Two-electron density-matrix bounds for decapentaene (C₁₀H₁₂), (10e, 10o)

The model geometry is planar C2h, with these bond lengths in Å: C1–C2, C9–C10 1.33; C2–C3, C8–C9 1.43; C3–C4, C7–C8 1.35; C4–C5, C6–C7 1.42; C5–C6 1.35; C1–H1, C10–H12 1.08; C1–H2, C10–H11 1.08; C2–H3, C9–H10 1.08; C3–H4, C8–H9 1.08; C4–H5, C7–H8 1.08; C5–H6, C6–H7 1.08. Angles: C6–C5–C4 124°, C3–C4–C5 124°, C2–C3–C4 124°, C1–C2–C3 124°, H6–C5–C4 117°, H5–C4–C5 117°, H4–C3–C4 120°, H3–C2–C3 116°, H1–C1–C2 121°, H2–C1–C2 122°. Dihedrals: C6–C5–C4–C3 180°, C7–C6–C5–C4 180°, C2–C3–C4–C5 180°, C1–C2–C3–C4 180°, H1–C1–C2–C3 0°. H is the Coulomb Hamiltonian of 10 electrons in the 10 natural orbitals of a ¹Ag CASSCF/6-31G solution, with 31 inner orbitals (14 ag, 1 bg, 2 au, 14 bu) kept full. This finite model is defined by its integrals in double precision, and its lower bounds say nothing about the continuum.

Orbitals (C2h labels; main atomic weights):
1 (bg): π(C–C); C4/C7 2p 53%, C3/C8 2p 32%
2 (ag): σ(C–C); C5/C6 2s 36%, C4/C7 2p 29%, C5/C6 2p 25%
3 (bu): σ(C4–C5, C6–C7); C4/C5/C6/C7 2p 75%, C5/C6 2s 14%
4 (ag): σ(C5–C6); C5/C6 2p 76%, C4/C7 2p 14%
5 (au): π(C5–C6); C5/C6 2p 91%
6 (bg): π*(C5–C6); C5/C6 2p 90%
7 (bu): σ*(C5–C6); C5/C6 2s 56%, C5/C6 2p 28%
8 (au): π*(C–C); C4/C7 2p 50%, C3/C8 2p 27%
9 (ag): σ*(C4–C5, C6–C7); C5/C6 2p 33%, C4/C7 2p 26%, C5/C6 2s 20%
10 (bu): σ*(C–C); C5/C6 2p 57%, C4/C7 2p 23%

The determinant Φ with occupations |2222200000⟩ lies at −385.4429 hartree. E is H's lowest singlet eigenvalue, in millihartree (mEh) from there, and −E will be called the correlation energy. How closely does each positivity condition bound E, and what does it forbid?

Energy bounds are rounded outwards (lower ones down, upper ones up). The gaps and percentages that follow come from the printed numbers, and are rounded down where marked ≥.

⟨H⟩ is linear in the one- and two-electron density matrices (the moments), so its minimum under conditions that every state obeys is a lower bound, here certified in interval arithmetic. The minimizing moments are called the optimum. With annihilators a, occupations n = a†a and their total N, ⟨B†B⟩ ≥ 0 for any linear combination B of monomials aa (D), a†a† (Q) or a†a (G). For aaa (T1) or a†aa (T2), the three-electron terms cancel in ⟨B†B + BB†⟩ ≥ 0. The moments are spin-invariant, and obey the sum rules ⟨X(N − 10)⟩ = ⟨XS_z⟩ = 0 for X = 1 or a†a. So the 10 electrons form 15 singlet and 30 triplet pairs, as do the 10 holes. The 719 distinct moments fill blocks of these sizes.
operators | Ag | Bg | Au | Bu
D, Q, spin 0 | 18 | 12 | 12 | 13
D, Q, spin 1 | 8 | 12 | 12 | 13
G, spin 0 | 26 | 24 | 24 | 26
G, spin 1 | 26 | 24 | 24 | 26
T1, spin 1/2 | 83 | 82 | 82 | 83
T1, spin 3/2 | 28 | 32 | 32 | 28
T2, spin 1/2 | 252 | 248 | 248 | 252
T2, spin 3/2 | 111 | 114 | 114 | 111

H couples Φ by V = 132 mEh to a function with occupations |2222020000⟩ that lies Δ = 673 above it, so those two alone reach about Δ/2 − √(V² + Δ²/4) = −25. Full CI (4,936 ¹Ag functions) gives a state Ψ with the leading weights |2222200000⟩ 0.933, |2222020000⟩ 0.025, |2221111000⟩ 0.0042, |1222110100⟩ 0.0037, |2122111000⟩ 0.0031, |2221110001⟩ 0.0027 and occupations 1.987, 1.986, 1.984, 1.979, 1.928, 0.070, 0.020, 0.016, 0.015, 0.015. Ψ proves E ≤ −103.257 and is numerically exact, so a lower bound's gap to that is its own slack. Among cheaper upper bounds, CISD (98 functions) gives −98.0, CISDT (522 functions) gives −98.8 and CISDTQ (1,694 functions) gives −103.162.

In the ladder, Pauli caps each spin orbital at one electron. An eigenvalue is the least value of a condition's mean square over B with coefficients of norm 1, and the last column has those below −10⁻⁵ of the next two conditions, at each optimum.
conditions | E ≥ | gap | gap over −E | seconds | eigenvalues
D | −8144 | 8040.743 | 7787% | 0.4 | Q −4.0, G −20
D+Pauli | −4988 | 4884.743 | 4731% | 0.5 | Q −1.0, G −7.8
DQ | −1595 | 1491.743 | 1445% | 0.5 | G −4.0, T1 −0.50
DG | −123.9 | 20.643 | 20% | 0.8 | Q −0.031, T1 −0.029
DQG | −119.68 | 16.423 | 16% | 0.9 | T1 −0.0057, T2 −0.011
DQG+T1 | −109.00 | 5.743 | 5.6% | 2.5 | T2 −0.0028
DQG+T2 | −103.718 | 0.461 | 0.45% | 17 | –
DQG+T1+T2 | −103.718 | 0.461 | 0.45% | 18 | –

D alone lets orbital 3 [σ(C4–C5, C6–C7)] hold 4.95 electrons, and Pauli closes 39% of the D gap.

The D+Pauli optimum violates Q, for example on orbitals 2 [σ(C–C)] and 4 [σ(C5–C6)]. For B = a†₂↑a†₄↑, B†B = (1−n₂↑)(1−n₄↑) = 1 − n₂↑ − n₄↑ + n₂↑n₄↑ has the rounded mean 0.000 in Ψ, but −0.997 in that optimum. In all, Q closes 69% of the D+Pauli gap. Imposing this inequality alone gives E ≥ −4817, or 5.0% of the gain from Q. All of Q on these 2 orbitals gives E ≥ −4555, or 13% of that gain.

The DQ optimum violates G, for example on orbitals 1 [π(C–C)] and 7 [σ*(C5–C6)]. For B = a†₁↑a₇↓, B†B = (1−n₁↑)n₇↓ = n₇↓ − n₁↑n₇↓ has the rounded mean 0.000 in Ψ, but −0.977 in that optimum. In all, G closes 99% of the DQ gap. Imposing this inequality alone gains next to nothing. All of G on these 2 orbitals gives E ≥ −1593, or 0.1% of the gain from G.

The DG optimum violates Q, for example on orbitals 3 [σ(C4–C5, C6–C7)], 5 [π(C5–C6)] and 6 [π*(C5–C6)]. Take B₁ = a†₆↑a†₆↓, B₂ = a†₅↑a†₅↓ and B₃ = a†₃↑a†₃↓.
rounded mean of | Ψ | DG
B₁†B₁ = (1−n₆↑)(1−n₆↓) = 1 − n₆↑ − n₆↓ + n₆↑n₆↓ | 0.956 | 0.954
B₂†B₂ = (1−n₅↑)(1−n₅↓) = 1 − n₅↑ − n₅↓ + n₅↑n₅↓ | 0.027 | 0.029
B₃†B₃ = (1−n₃↑)(1−n₃↓) = 1 − n₃↑ − n₃↓ + n₃↑n₃↓ | 0.003 | 0.004
B₁†B₂ = a₆↓a₆↑a†₅↑a†₅↓ = a†₅↑a†₅↓a₆↓a₆↑ | −0.156 | −0.166
B₁†B₃ = a₆↓a₆↑a†₃↑a†₃↓ = a†₃↑a†₃↓a₆↓a₆↑ | −0.011 | −0.050
B₂†B₃ = a₅↓a₅↑a†₃↑a†₃↓ = a†₃↑a†₃↓a₅↓a₅↑ | 0.002 | −0.002
For B = B₁ + 4B₂ + 4B₃, the last column gives ⟨B†B⟩ = 0.954 + 16×0.029 + 16×0.004 − 8×0.166 − 8×0.050 − 32×0.002 = −0.310, against 0.164 in Ψ. In all, Q closes 20% of the DG gap. Imposing this 3×3 block alone gives E ≥ −123.7, or 4.7% of the gain from Q. All of Q on these 3 orbitals gives E ≥ −123.7, or 4.7% of that gain.

The DQG optimum violates T1, for example on orbitals 1 [π(C–C)], 5 [π(C5–C6)] and 8 [π*(C–C)]. For B = a₈↑a₅↑a₁↑ (braces are anticommutators), {B†, B} = n₁↑n₅↑n₈↑ + (1−n₁↑)(1−n₅↑)(1−n₈↑) = 1 − n₁↑ − n₅↑ − n₈↑ + n₁↑n₅↑ + n₁↑n₈↑ + n₅↑n₈↑ has the mean 0.0003 in Ψ, but −0.0019 in that optimum. In all, T1 closes 65% of the DQG gap. Imposing this inequality alone gives E ≥ −119.55, or 1.2% of the gain from T1. All of T1 on these 3 orbitals gives E ≥ −119.52, or 1.5% of that gain.

The DQG optimum violates T2, for example on orbitals 1 [π(C–C)], 6 [π*(C5–C6)] and 8 [π*(C–C)]. For B = a†₆↓a₈↑a₁↑, {B†, B} = n₁↑(1−n₆↓)n₈↑ + (1−n₁↑)n₆↓(1−n₈↑) = n₆↓ − n₁↑n₆↓ + n₁↑n₈↑ − n₆↓n₈↑ has the mean 0.0023 in Ψ, but −0.0020 in that optimum. In all, T2 closes 97% of the DQG gap. Imposing this inequality alone gives E ≥ −119.61, or 0.4% of the gain from T2. All of T2 on these 3 orbitals gives E ≥ −119.55, or 0.8% of that gain.

The DQG+T1 optimum violates T2, for example on orbitals 1 [π(C–C)], 5 [π(C5–C6)], 6 [π*(C5–C6)], 7 [σ*(C5–C6)] and 8 [π*(C–C)]. Take B₁ = a†₁↓a₈↑a₅↑, B₂ = a†₈↓a₈↑a₆↑, B₃ = a†₇↓a₇↑a₆↑ and B₄ = a†₁↓a₆↑a₁↑, with {B₁†, B₃} = 0.
rounded mean of | Ψ | DQG+T1
{B₁†, B₁} = (1−n₁↓)n₅↑n₈↑ + n₁↓(1−n₅↑)(1−n₈↑) = n₁↓ − n₁↓n₅↑ − n₁↓n₈↑ + n₅↑n₈↑ | 0.034495 | 0.033361
{B₂†, B₂} = n₆↑n₈↑(1−n₈↓) + (1−n₆↑)(1−n₈↑)n₈↓ | 0.003982 | 0.004629
{B₃†, B₃} = n₆↑n₇↑(1−n₇↓) + (1−n₆↑)(1−n₇↑)n₇↓ | 0.004547 | 0.004002
{B₄†, B₄} = n₁↑(1−n₁↓)n₆↑ + (1−n₁↑)n₁↓(1−n₆↑) | 0.001242 | 0.000418
{B₁†, B₂} = [n₈↑ + (1−n₈↑)]a†₅↑a†₈↓a₆↑a₁↓ = a†₅↑a†₈↓a₆↑a₁↓ | 0.005449 | 0.006290
{B₁†, B₄} = [(1−n₁↓) + n₁↓]a†₅↑a†₈↑a₆↑a₁↑ = a†₅↑a†₈↑a₆↑a₁↑ | −0.001886 | −0.000997
{B₂†, B₃} = [n₆↑ + (1−n₆↑)]a†₇↓a†₈↑a₈↓a₇↑ = a†₇↓a†₈↑a₈↓a₇↑ | −0.000238 | −0.000082
{B₂†, B₄} = −[n₆↑ + (1−n₆↑)]a†₁↓a†₈↑a₈↓a₁↑ = −a†₁↓a†₈↑a₈↓a₁↑ | 0.000528 | 0.000918
{B₃†, B₄} = −[n₆↑ + (1−n₆↑)]a†₁↓a†₇↑a₇↓a₁↑ = −a†₁↓a†₇↑a₇↓a₁↑ | −0.000062 | −0.000427
For B = 2B₁ − 7B₂ + 2B₃ + 21B₄, the last column gives ⟨B†B + BB†⟩ = 4×0.033361 + 49×0.004629 + 4×0.004002 + 441×0.000418 − 28×0.006290 − 84×0.000997 + 28×0.000082 − 294×0.000918 − 84×0.000427 = −0.002721, against 0.434236 in Ψ. In all, T2 closes 92% of the DQG+T1 gap. Imposing this 4×4 block alone gains next to nothing. All of T2 on these 5 orbitals gains next to nothing.

The optima's moments, here and above, are uncertified. In this selection, n with no arrow counts both spins, and S is an orbital's spin.
rounded mean of | Ψ | DQG+T1+T2 | DQG+T1 | DQG | DQ
n₁ | 1.987 | 1.986 | 1.984 | 1.978 | 1.000
n₂ | 1.986 | 1.985 | 1.984 | 1.981 | 1.000
n₃ | 1.984 | 1.984 | 1.983 | 1.981 | 1.000
n₄ | 1.979 | 1.979 | 1.975 | 1.978 | 1.000
n₅ | 1.928 | 1.928 | 1.927 | 1.919 | 1.000
n₆ | 0.070 | 0.070 | 0.074 | 0.080 | 1.000
n₇ | 0.020 | 0.021 | 0.022 | 0.022 | 1.000
n₈ | 0.016 | 0.016 | 0.019 | 0.023 | 1.000
n₉ | 0.015 | 0.016 | 0.016 | 0.019 | 1.000
n₁₀ | 0.015 | 0.016 | 0.017 | 0.020 | 1.000
a†₆↑a†₆↓a₅↓a₅↑ | −0.156 | −0.156 | −0.158 | −0.164 | −0.478
a†₈↑a†₈↓a₁↓a₁↑ | −0.052 | −0.052 | −0.060 | −0.077 | 0.002
a†₁₀↑a†₁₀↓a₄↓a₄↑ | −0.036 | −0.036 | −0.046 | −0.052 | 0.049
S₅·S₆ | −0.005 | −0.005 | −0.005 | −0.004 | 0.619
S₅·S₈ | −0.005 | −0.005 | −0.005 | −0.007 | −0.175

So −103.718 ≤ E ≤ −103.257. CISD provably holds at least 98.0/119.68 ≥ 81.8% of the correlation energy by DQG, and 98.0/103.718 ≥ 94.4% by DQG+T1+T2.